Slowest relaxation of a stirred mixture of 4 species

N particles react by
A + C ⇌ A + D, k = 1 forward, 1 back
A + C ⇌ 2B, k = 4 forward, 3 back
A + D ⇌ 2B, k = 4 forward, 3 back
2C ⇌ C + D, k = 1 forward, 1 back
2C ⇌ 2D, k = 1 forward, 1 back
at rates k·nn′/N, or k·n(n − 1)/N for like reactants. Bound the master equation's least nonzero decay rate Δ, over all compositions, as N → ∞.

All bounds are rounded outwards (lower ones down, upper ones up). The percentage width comes from the printed bounds.

Write dp/dt = −Hp/N. Detailed balance holds at A:B:C:D = 3:2:1:1, so H is similar to a sum of positive terms hᵢⱼ, one for each pair of particles. It conserves n(B) + 2n(C) + 2n(D). Two particles: H = [[5,−1,−6], [−1,5,−6], [−4,−4,12]] on AC,AD,BB; H = [[4,−1,−2], [−2,1,0], [−2,0,2]] on CC,CD,DD; and H = 0 on any other pair. So a pair term has norm 16.

Upper bounds. The fractions obey a′ = −4ac − 4ad + 6b², b′ = 8ac + 8ad − 12b², c′ = −5ac + ad + 3b² − 3c² + cd + 2d², d′ = ac − 5ad + 3b² + 3c² − cd − 2d². Near an equilibrium, linear observables are eigenfunctions up to an error of order 1/√N, so each nonzero eigenvalue x of the linearized dynamics is at least Δ. Among the species present, its matrix is minus the Jacobian. For absent species it is instead minus the rate matrix of one such particle in that background, which counts as lost when a reaction leaves two of them. A search for equilibria with low x gave these examples. By composition A:B:C:D,
1:0:0:0 has [[0,0,0,0], [0,0,0,0], [0,0,5,−1], [0,0,−1,5]], x²(x − 4)(x − 6) = 0, so Δ ≤ 4.
0:0:1:1 has [[8,0,0,0], [0,0,0,0], [0,0,5,−5], [0,0,−5,5]]/2, x²(x − 4)(x − 5) = 0, so Δ ≤ 4.
4:4:3:3 has [[24,−48,16,16], [−48,96,−32,−32], [12,−24,35,−19], [12,−24,−19,35]]/14, x²(7x − 27)(7x − 68) = 0, so Δ ≤ 27/7.
3:2:1:1 has [[8,−24,12,12], [−16,48,−24,−24], [4,−12,20,−8], [4,−12,−8,20]]/7, x²(x − 4)(7x − 68) = 0, so Δ ≤ 4.
3:4:4:4 has [[32,−48,12,12], [−64,96,−24,−24], [16,−24,35,−23], [16,−24,−23,35]]/15, x²(15x − 58)(3x − 28) = 0, so Δ ≤ 58/15.

Lower bounds. H² sums products of pair terms that coincide (≥ 0), share one particle (T) or are disjoint (R ≥ 0). If T + tR ≥ κH for n particles and some fixed t, averaging over the n-subsets of N particles gives T + tR(n − 3)/(N − 3) ≥ κH(N − 2)/(n − 2). For large N the left side is at most H², so Δ ≥ κ/(n − 2). For n = 3, κ is the least generalized eigenvalue away from the zero mode. On the classes of connected states on which H acts:
AAC,AAD,ABB: H = [[10,−2,−6], [−2,10,−6], [−8,−8,12]], T = [[52,−20,−24], [−20,52,−24], [−32,−32,48]], (κ − 4)(κ − 6) = 0, κ = 4
ABC,ABD,BBB: H = [[5,−1,−18], [−1,5,−18], [−4,−4,36]], T = [[48,48,−432], [48,48,−432], [−96,−96,864]], κ(κ − 24) = 0, κ = 0
ACC,ACD,ADD,BBC,BBD: H = [[14,−2,−2,−6,0], [−4,11,−2,−6,−6], [−2,−1,12,0,−6], [−8,−4,0,12,0], [0,−4,−8,0,12]], T = [[134,−33,−36,−48,24], [−66,76,−22,−18,−30], [−36,−11,90,18,−42], [−64,−12,24,24,24], [32,−20,−56,24,24]], (κ − 4)(19κ³ − 261κ² − 17κ + 6924) = 0, κ = −4.495
BCC,BCD,BDD: H = [[4,−1,−2], [−2,1,0], [−2,0,2]], T = [[0,0,0], [0,0,0], [0,0,0]], κ² = 0, κ = 0
CCC,CCD,CDD,DDD: H = [[12,−2,−2,0], [−6,6,−2,−6], [−6,−2,4,0], [0,−2,0,6]], T = [[102,−22,−16,12], [−66,36,−2,−36], [−48,−2,18,0], [12,−12,0,24]], 3κ³ − 48κ² + 225κ − 320 = 0, κ = 2.818
That proves nothing.
For n = 4, t = 1, κ is the least generalized eigenvalue away from the zero mode. On the worst classes of connected states on which H acts:
AABC,AABD,ABBB: H = [[10,−2,−18], [−2,10,−18], [−8,−8,36]], T + R = [[148,76,−504], [76,148,−504], [−224,−224,1008]], (κ − 6)(κ − 28) = 0, κ = 6
AACC,AACD,AADD,ABBC,ABBD,BBBB: H = [[24,−3,−2,−6,0,0], [−6,21,−4,−6,−6,0], [−2,−2,22,0,−6,0], [−16,−8,0,17,−1,−36], [0,−8,−16,−1,17,−36], [0,0,0,−4,−4,72]], T + R = [[472,−106,−68,−132,36,216], [−212,360,−124,−90,−102,432], [−68,−62,384,30,−126,216], [−352,−120,80,336,144,−2592], [96,−136,−336,144,336,−2592], [64,64,64,−288,−288,4320]], (κ² − 72κ + 672)(191κ³ − 8456κ² + 105972κ − 269760) = 0, κ = 3.395
ABCC,ABCD,ABDD,BBBC,BBBD: H = [[14,−2,−2,−18,0], [−4,11,−2,−18,−18], [−2,−1,12,0,−18], [−8,−4,0,36,0], [0,−4,−8,0,36]], T + R = [[230,15,−36,−576,72], [30,172,74,−486,−522], [−36,37,186,54,−558], [−256,−108,24,936,72], [32,−116,−248,72,936]], (κ − 28)(19κ³ − 717κ² + 6247κ − 12732) = 0, κ = 2.972
ACCC,ACCD,ACDD,ADDD,BBCC,BBCD,BBDD: H = [[27,−3,−2,0,−6,0,0], [−9,21,−4,−6,−6,−6,0], [−6,−4,19,−3,0,−6,−6], [0,−2,−1,21,0,0,−6], [−12,−4,0,0,16,−1,−2], [0,−8,−8,0,−2,13,0], [0,0,−4,−12,−2,0,14]], T + R = [[624,−116,−68,24,−144,36,24], [−348,390,−110,−204,−60,−78,72], [−204,−110,300,−78,84,−72,−84], [24,−68,−26,354,24,18,−108], [−288,−40,56,48,144,0,−48], [144,−104,−96,72,0,72,48], [48,48,−56,−216,−48,24,96]], κ = −1.282
BCCC,BCCD,BCDD,BDDD: H = [[12,−2,−2,0], [−6,6,−2,−6], [−6,−2,4,0], [0,−2,0,6]], T + R = [[102,−22,−16,12], [−66,36,−2,−36], [−48,−2,18,0], [12,−12,0,24]], 3κ³ − 48κ² + 225κ − 320 = 0, κ = 2.818
That proves nothing.

Lower bounds on Δ as n grows. Knabe's version uses only the n-particle gap ε and the pair term's norm, and the other columns are κ/(n − 2):
n | largest matrix | gap ε of H ≥ | Knabe (ε − 16)/(n − 2) | t = 0 | t = 1 | t = 100 | seconds
3 | 5 | 1.438 | none | fails (≈ −4.5) | fails (≈ −4.5) | fails (≈ −4.5) | 0.02
4 | 7 | 4.288 | none | fails (≈ −2.0) | fails (≈ −0.64) | 1.40 | 0.04
5 | 9 | 8.573 | none | fails (≈ −0.81) | 1.26 | 3.28 | 0.06
7 | 15 | 21.13 | 1.026 | 0.583 | 3.02 | 3.65 | 0.1
10 | 26 | 32.79 | 2.09 | 1.55 | 3.36 | 3.75 | 0.2
15 | 51 | 52.12 | 2.77 | 1.96 | 3.56 | 3.789 | 0.3
25 | 126 | 90.68 | 3.24 | 2.24 | 3.69 | 3.815 | 2

So 3.815 ≤ Δ ≤ 27/7, a width of 1.1% of the upper bound. A worst state (uncertified) at n = 25, t = 100 has mean composition 24:28:24:24%, against 29:29:21:21% for the best equilibrium above.